Quantum bond vibrations in a C₁₂H₁₀ skeleton with one five-membered ring and one six-membered ring

In a Su–Schrieffer–Heeger model without Coulomb terms, 12 π electrons in all, each of spin ½, move on 12 carbon atoms, bonded along 1–2–3–4–5–6–7–8, 3–7, 4–12–11–10–9–5. The one-electron matrix h has −t on each of the 13 bonds, and each t is the coordinate of its own untruncated oscillator, with the potential (t − 1)²/κ and the quantum ω. In units of an unstrained bond's hopping, κ = 0.8 and ω = 0.2. Enclose the ground energy E, counted from the free oscillators' zero-point energy.

Bounds are rounded outwards (lower ones down, upper ones up), and both terms of a bond's energy are rounded so as to lower it. The tables' gaps come from the printed numbers.

At t = 1, det(x + h) = (x − 1)²(x + 1)²(x⁸ − 11x⁶ + 37x⁴ − 2x³ − 38x² + 4x + 1). The occupied Hückel levels are −2.434, −1.748, −1.368, −1.000, −1.000, −0.229, which before rounding give −15.559. A Lewis structure that doubles 1–2, 3–4, 5–6, 7–8, 9–10, 11–12, at t = 1.8, gives E ≤ −6·2.8 = −16.8.

At any geometry the electrons' energy is at least −tr|X|, with X = h − μ, and tr|X| ≤ tr(A + XA⁻¹X)/2 for every matrix A > 0. That is quadratic in the t's, so H lies above a set of softened harmonic oscillators. For μ = 0 and a diagonal A, each atom adds −A/2. A bond gains −ct², with c the mean of 1/A on its two atoms, and its ground energy is −c/(1 − κc) + (ω/2)(√(1 − κc) − 1).
A = 2.3, as in McClelland's bound, gives E ≥ −12·1.15 − 13(0.6667 + 0.0193) = −22.718. Better, take A = 1.7 on the two atoms with one bond, 2.2 on the six atoms with two bonds and 2.6 on the four atoms with three bonds:
one bond of type 1–2: c = 195/374, 1 − κc = 109/187, energy −0.8945 − 0.0237
one bond of type 1–3: c = 215/442, 1 − κc = 135/221, energy −0.7963 − 0.0219
three bonds of type 2–2: c = 5/11, 1 − κc = 7/11, energy −0.7143 − 0.0203
five bonds of type 2–3: c = 60/143, 1 − κc = 95/143, energy −0.6316 − 0.0185
three bonds of type 3–3: c = 5/13, 1 − κc = 9/13, energy −0.5556 − 0.0168
So E ≥ −(2·1.7 + 6·2.2 + 4·2.6)/2 − 1·0.9182 − 1·0.8182 − 3·0.7346 − 5·0.6501 − 3·0.5724 = −22.4079.

From above, relaxing the bonds to t = 1 + κp, with p the bond order, moves the levels to −3.49, −2.59, −2.12, −1.63, −1.47, −0.50, at an elastic cost of 4.066. From the unrounded levels, that determinant gives E ≤ −19.531, and mixing in states with one phonon and one electron–hole pair gives E ≤ −19.618 (20 ms). The unrounded levels' HOMO–LUMO gap goes from 0.348 to 0.807. The tables give upper minus lower bound relative to the upper bound's gain over Hückel, here 4.059. The choice A = |X|, with μ at the Fermi level, makes the inequality exact at one geometry. At the relaxed one its diagonal is 1.56, 2.09, 2.06, 2.22, 2.29, 1.72, 2.37, 1.37, 1.94, 2.01, 1.99, 1.96. The first two rows are worked above, and each later bound is a separate certificate with a full matrix A.
A | E ≥ | gap
a number | −22.718 | 76%
by number of bonds | −22.4079 | 69%
|X| with every t ≈ 1.48 | no bound: the oscillators are unstable | undefined
|X| at the relaxed geometry | −20.085 | 12%
optimized (10 ms) | −20.016 | 9.8%

At the relaxed geometry the comparison potential touches the true one and is convex, so for classical nuclei that geometry is the global minimum (to 10⁻⁶ in energy). The optimized A leaves frequencies of 0.41, 0.48, 0.50, 0.55, 0.59, 0.62, 0.68, 0.74, 0.78, 0.79, 0.80, 0.81, 0.83 times ω. Against the determinant it loses 0.485, 8.7% of that in the potential's minimum and 91.3% in zero-point energy, while the phonon admixture gains 0.087. Uncertified:
bonds | Hückel p | relaxed t | mean t in the lower bound
1–2 | 0.86 | 1.73 | 1.70
2–3 | 0.48 | 1.32 | 1.34
3–4 | 0.58 | 1.55 | 1.47
3–7 | 0.42 | 1.29 | 1.31
4–5 | 0.45 | 1.32 | 1.35
4–12 | 0.54 | 1.37 | 1.41
5–6 | 0.64 | 1.59 | 1.52
5–9 | 0.52 | 1.35 | 1.39
6–7 | 0.50 | 1.33 | 1.36
7–8 | 0.73 | 1.65 | 1.61
9–10 | 0.75 | 1.65 | 1.60
10–11 | 0.57 | 1.38 | 1.43
11–12 | 0.74 | 1.65 | 1.59

one change | range of relaxed t | E ≥, relaxed A | E ≥, optimized A | E ≤ | gap
ω = 0.03 | as above | −19.615 | −19.613 | −19.545 | 1.7%
ω = 0.3 | as above | −20.361 | −20.231 | −19.656 | 14%
ω = 0.5 | as above | −20.913 | −20.630 | −19.724 | 22%
ω = 1 | as above | −22.294 | −21.524 | −19.862 | 39%
κ = 0.1 | 1.04 to 1.09 | −16.136 | −16.133 | −16.062 | 14%
κ = 0.2 | 1.08 to 1.17 | −16.708 | −16.697 | −16.566 | 13%
κ = 0.3 | 1.12 to 1.26 | −17.276 | −17.257 | −17.071 | 12%
κ = 1.2 | 1.40 to 2.11 | unstable | −22.213 | −21.699 | 8.4%
κ = 1.5 | 1.46 to 2.41 | unstable | −23.868 | −23.292 | 7.4%